Density-matrix bounds for H₂SiAlH as its Si–H bonds stretch, (6e, 7o)

The model geometry is Cs, with these bond lengths in Å: Al–Si 2.27; Al–H1 1.60; Si–H2, Si–H3 1.63. Angles: H2–Si–Al 56°, H1–Al–Si 156°. Dihedral: H2–Si–Al–H1 −50°. From there Si–H2 and Si–H3 are set to r = 1.4, 1.63, 2, 2.4, 2.8, 3.3 and 4.1 Å, the pieces moving rigidly. At each point H is the Coulomb Hamiltonian of 6 electrons in the 7 natural orbitals of a ¹A′ CASSCF/def2-SVP solution, with 12 inner orbitals (10 a′, 2 a″) kept full. This finite model is defined by its integrals in double precision, and its lower bounds say nothing about the continuum.

Orbitals at 1.63 Å (Cs labels; main atomic weights):
1 (a′): mixed; H2/H3 1s 37%, Si 3p 33%
2 (a″): σ(Si–H); H2/H3 1s 59%, Si 3p 27%
3 (a′): on Si; Si 3s 48%, Si 3p 41%
4 (a″): σ*(Si–H); Si 3p 69%, H2/H3 1s 27%
5 (a′): σ*(Si–H); Si 3p 56%, H2/H3 1s 23%
6 (a′): nonbonding; Al 3p 36%, H2/H3 1s 21%, non-valence 25%
7 (a″): on Al; Al 3p 56%, H2/H3 1s 11%, non-valence 32%

E(r) is H's lowest singlet eigenvalue, in millihartree (mEh) from −532.341 hartree. The correlation energy will mean its depth below the restricted Hartree–Fock solution of H that is reached from Φ, the closed-shell determinant of these orbitals with most weight in that state. How do the lower bounds hold up along this path, and do MP2 or coupled cluster fall below them?

Energy bounds are rounded outwards (lower ones down, upper ones up), and MP2, CCSD and CCSD(T) energies towards E. The bounds' gaps, and the percentages that follow, come from the printed numbers.

⟨H⟩ is linear in the one- and two-electron density matrices (the moments), so its minimum under conditions that every state obeys is a lower bound, here certified in interval arithmetic. The minimizing moments are called the optimum. With annihilators a, occupations n = a†a and their total N, ⟨B†B⟩ ≥ 0 for any linear combination B of monomials aa (D), a†a† (Q) or a†a (G). For aaa (T1) or a†aa (T2), the three-electron terms cancel in ⟨B†B + BB†⟩ ≥ 0. The moments are spin-invariant, and obey the sum rules ⟨X(N − 6)⟩ = ⟨XS_z⟩ = 0 for X = 1 or a†a.

Full CI gives the trial state Ψ (¹A′), which is numerically exact, so the gaps below are the lower bounds' own slack.
r | natural occupations | weight of Φ | correlation energy | E ≤
1.4 Å | 1.98 1.96 1.93 0.05 0.03 0.02 0.02 | 0.94 | 56.0 | −30.144
1.63 Å | 1.97 1.97 1.95 0.04 0.03 0.02 0.02 | 0.95 | 53.0 | −53.188
2 Å | 1.97 1.95 1.94 0.06 0.05 0.02 0.02 | 0.93 | 61.8 | −27.150
2.4 Å | 1.94 1.91 1.91 0.10 0.09 0.02 0.02 | 0.89 | 78.1 | 23.853
2.8 Å | 1.93 1.84 1.83 0.18 0.17 0.03 0.03 | 0.81 | 103 | 74.028
3.3 Å | 1.93 1.66 1.62 0.38 0.34 0.03 0.03 | 0.65 | 152 | 120.145
4.1 Å | 1.93 1.28 1.22 0.78 0.72 0.04 0.03 | 0.35 | 257 | 147.152

Lower bounds, with each gap as a share of the correlation energy:
r | DQ | DQG | DQG+T1 | DQG+T1+T2
1.4 Å | −241 (377%) | −42.10 (21%) | −33.22 (5.5%) | −30.424 (0.50%)
1.63 Å | −204.2 (285%) | −64.71 (22%) | −55.67 (4.7%) | −53.438 (0.47%)
2 Å | −111.2 (136%) | −35.51 (14%) | −29.066 (3.1%) | −27.288 (0.22%)
2.4 Å | −61.7 (110%) | 16.34 (9.6%) | 21.59 (2.9%) | 23.660 (0.25%)
2.8 Å | −97.7 (167%) | 64.73 (9.0%) | 70.56 (3.4%) | 73.633 (0.38%)
3.3 Å | −122 (159%) | 107.92 (8.0%) | 114.57 (3.7%) | 119.370 (0.51%)
4.1 Å | −124 (106%) | 136.50 (4.1%) | 141.88 (2.1%) | 146.511 (0.25%)
mean seconds | 0.05 | 0.08 | 0.2 | 1.3

Next is the DQG optimum, uncertified. An eigenvalue is the least value of a condition's mean square over B with coefficients of norm 1 (– if above −10⁻⁵).
r | DQG gap | largest difference from Ψ's occupations | T1 eigenvalue | T2 eigenvalue | gap closed by T1
1.4 Å | 11.956 | 0.017 | −0.013 | −0.019 | 74%
1.63 Å | 11.522 | 0.013 | −0.014 | −0.019 | 78%
2 Å | 8.36 | 0.010 | −0.013 | −0.018 | 77%
2.4 Å | 7.513 | 0.017 | −0.013 | −0.020 | 70%
2.8 Å | 9.298 | 0.024 | −0.019 | −0.028 | 63%
3.3 Å | 12.225 | 0.025 | −0.033 | −0.048 | 54%
4.1 Å | 10.652 | 0.046 | −0.061 | −0.098 | 51%

At 1.63 Å, Ψ has the leading weights |2220000⟩ 0.949, |2202000⟩ 0.0080, |2200200⟩ 0.0049 (digits are occupations of that point's natural orbitals, in order). The DQG optimum violates T1, for example on orbitals 1 [mixed], 2 [σ(Si–H)], 3 [on Si] and 4, 5 [σ*(Si–H)]. Take B₁ = a₄↑a₃↑a₂↑ and B₂ = a₅↑a₃↑a₁↑ (braces are anticommutators).
rounded mean of | Ψ | DQG
{B₁†, B₁} = n₂↑n₃↑n₄↑ + (1−n₂↑)(1−n₃↑)(1−n₄↑) = 1 − n₂↑ − n₃↑ − n₄↑ + n₂↑n₃↑ + n₂↑n₄↑ + n₃↑n₄↑ | 0.0023 | 0.0001
{B₂†, B₂} = n₁↑n₃↑n₅↑ + (1−n₁↑)(1−n₃↑)(1−n₅↑) | 0.0026 | −0.0003
{B₁†, B₂} = [n₃↑ + (1−n₃↑)]a†₂↑a†₄↑a₅↑a₁↑ = a†₂↑a†₄↑a₅↑a₁↑ | −0.0021 | −0.0019
The last column's −0.0003 for B₂ is already impossible, and the cross term makes it worse. For B = B₁ + B₂, ⟨B†B + BB†⟩ = 0.0001 − 0.0003 − 2×0.0019 = −0.0040, against 0.0007 in Ψ. Alone, this 2×2 block gives E ≥ −64.57, closing 1.2% of the gap.

That optimum also violates T2, for example on orbitals 1 [mixed] and 4, 5 [σ*(Si–H)]. Take B₁ = a†₅↓a₄↑a₁↓ and B₂ = a†₄↓a₅↑a₁↓.
rounded mean of | Ψ | DQG
{B₁†, B₁} = n₁↓n₄↑(1−n₅↓) + (1−n₁↓)(1−n₄↑)n₅↓ = n₅↓ + n₁↓n₄↑ − n₁↓n₅↓ − n₄↑n₅↓ | 0.0178 | 0.0248
{B₂†, B₂} = n₁↓(1−n₄↓)n₅↑ + (1−n₁↓)n₄↓(1−n₅↑) | 0.0104 | 0.0020
{B₁†, B₂} = −[n₁↓ + (1−n₁↓)]a†₄↑a†₄↓a₅↓a₅↑ = −a†₄↑a†₄↓a₅↓a₅↑ | −0.0090 | −0.0094
In the last column the cross term's size exceeds the Cauchy–Schwarz limit √(0.0248×0.0020) = 0.0070. For B = B₁ + 2B₂, ⟨B†B + BB†⟩ = 0.0248 + 4×0.0020 − 4×0.0094 = −0.0048, against 0.0234 in Ψ. Alone, this 2×2 block gives E ≥ −64.68, closing 0.3% of the gap.

At 3.3 Å, where the DQG gap is largest in mEh, Ψ has the leading weights |2220000⟩ 0.646, |2111100⟩ 0.138, |2202000⟩ 0.064. The DQG optimum violates T2, for example on orbitals 3 [mixed], 4 [σ*(Si–H)] and 5 [mixed]. Take B₁ = a†₄↓a₅↑a₃↑ and B₂ = a†₅↓a₄↑a₃↑.
rounded mean of | Ψ | DQG
{B₁†, B₁} = n₃↑(1−n₄↓)n₅↑ + (1−n₃↑)n₄↓(1−n₅↑) = n₄↓ − n₃↑n₄↓ + n₃↑n₅↑ − n₄↓n₅↑ | 0.121 | 0.146
{B₂†, B₂} = n₃↑n₄↑(1−n₅↓) + (1−n₃↑)(1−n₄↑)n₅↓ | 0.042 | 0.003
{B₁†, B₂} = −[n₃↑ + (1−n₃↑)]a†₅↑a†₅↓a₄↓a₄↑ = −a†₅↑a†₅↓a₄↓a₄↑ | −0.066 | −0.061
In the last column the cross term's size exceeds the Cauchy–Schwarz limit √(0.146×0.003) = 0.021. For B = B₁ + 2B₂, ⟨B†B + BB†⟩ = 0.146 + 4×0.003 − 4×0.061 = −0.086, against 0.025 in Ψ. Alone, this 2×2 block gives E ≥ 108.15, closing 1.9% of the gap.

That optimum also violates T1, for example on orbitals 2, 3 [mixed] and 4 [σ*(Si–H)]. Take B₁ = a₄↑a₂↓a₂↑ and B₂ = a₄↑a₃↓a₃↑.
rounded mean of | Ψ | DQG
{B₁†, B₁} = n₂↑n₂↓n₄↑ + (1−n₂↑)(1−n₂↓)(1−n₄↑) = 1 − n₂↑ − n₂↓ − n₄↑ + n₂↑n₂↓ + n₂↑n₄↑ + n₂↓n₄↑ | 0.119 | 0.147
{B₂†, B₂} = n₃↑n₃↓n₄↑ + (1−n₃↑)(1−n₃↓)(1−n₄↑) | 0.041 | 0.006
{B₁†, B₂} = [n₄↑ + (1−n₄↑)]a†₂↑a†₂↓a₃↓a₃↑ = a†₂↑a†₂↓a₃↓a₃↑ | 0.066 | 0.065
In the last column the cross term's size exceeds the Cauchy–Schwarz limit √(0.147×0.006) = 0.030. For B = B₁ − 2B₂, ⟨B†B + BB†⟩ = 0.147 + 4×0.006 − 4×0.065 = −0.089, against 0.019 in Ψ. Alone, this 2×2 block gives E ≥ 108.11, closing 1.6% of the gap.

At 4.1 Å, Ψ has the leading weights |2220000⟩ 0.346, |2111100⟩ 0.220, |2202000⟩ 0.155. The DQG optimum violates T1, for example on orbitals 2, 3 [mixed] and 4 [σ*(Si–H)]. Take B₁ = a₄↑a₂↓a₂↑ and B₂ = a₄↑a₃↓a₃↑.
rounded mean of | Ψ | DQG
{B₁†, B₁} = n₂↑n₂↓n₄↑ + (1−n₂↑)(1−n₂↓)(1−n₄↑) = 1 − n₂↑ − n₂↓ − n₄↑ + n₂↑n₂↓ + n₂↑n₄↑ + n₂↓n₄↑ | 0.293 | 0.225
{B₂†, B₂} = n₃↑n₃↓n₄↑ + (1−n₃↑)(1−n₃↓)(1−n₄↑) | 0.009 | 0.000
{B₁†, B₂} = [n₄↑ + (1−n₄↑)]a†₂↑a†₂↓a₃↓a₃↑ = a†₂↑a†₂↓a₃↓a₃↑ | 0.047 | 0.107
In the last column B₂ has a mean square of about zero, which by Cauchy–Schwarz leaves no room for such a cross term. For B = B₁ − 2B₂, ⟨B†B + BB†⟩ = 0.225 + 4×0.000 − 4×0.107 = −0.203, against 0.141 in Ψ. Alone, this 2×2 block, the better of two tried, gives E ≥ 136.73, closing 2.2% of the gap.

MP2, CCSD (iterated from the CISD amplitudes) and CCSD(T) are floating-point values for the same H, on the restricted Hartree–Fock solution that Φ relaxes to. A value below a lower bound is marked with the first rung that shows it. Unmarked values lie above E.
r | HOMO–LUMO gap (hartree) | MP2 | CCSD | CCSD(T)
1.4 Å | 0.48 | −16.3 | −29.55 | −29.91
1.63 Å | 0.58 | −38.0 | −52.61 | −52.990
2 Å | 0.54 | −4.5 | −26.42 | −26.91
2.4 Å | 0.47 | 56.6 | 24.69 | 24.09
2.8 Å | 0.37 | 120.4 | 75.22 | 74.198
3.3 Å | 0.28 | 192.4 | 121.32 | 119.03 < DQG+T1+T2
4.1 Å | 0.18 | 257.0 | 136.7 < DQG+T1 | 130.2 < DQG
CCSD(T) is below this H's exact energy at 3.3 Å and 4.1 Å, at 4.1 Å by at least 146.511 − 130.2 = 16.311 mEh (6.3% of the correlation energy). CCSD is below this H's exact energy at 4.1 Å, by at least 146.511 − 136.7 = 9.811 mEh (3.8% of the correlation energy).

One point's lower bound and another's upper bound enclose E(4.1 Å) − E(1.63 Å), which the trial energies put at 200.34.
conditions | at least | at most | width over that
DQG | 136.50 − (−53.188) = 189.688 | 147.152 − (−64.71) = 211.862 | 11%
DQG+T1 | 141.88 − (−53.188) = 195.068 | 147.152 − (−55.67) = 202.822 | 3.9%
DQG+T1+T2 | 146.511 − (−53.188) = 199.699 | 147.152 − (−53.438) = 200.59 | 0.44%
DQG proves that 1.63 Å is the lowest of these points in this orbital space, whereas DQ cannot rule out 1.4 Å, 2 Å, 2.4 Å, 2.8 Å, 3.3 Å or 4.1 Å.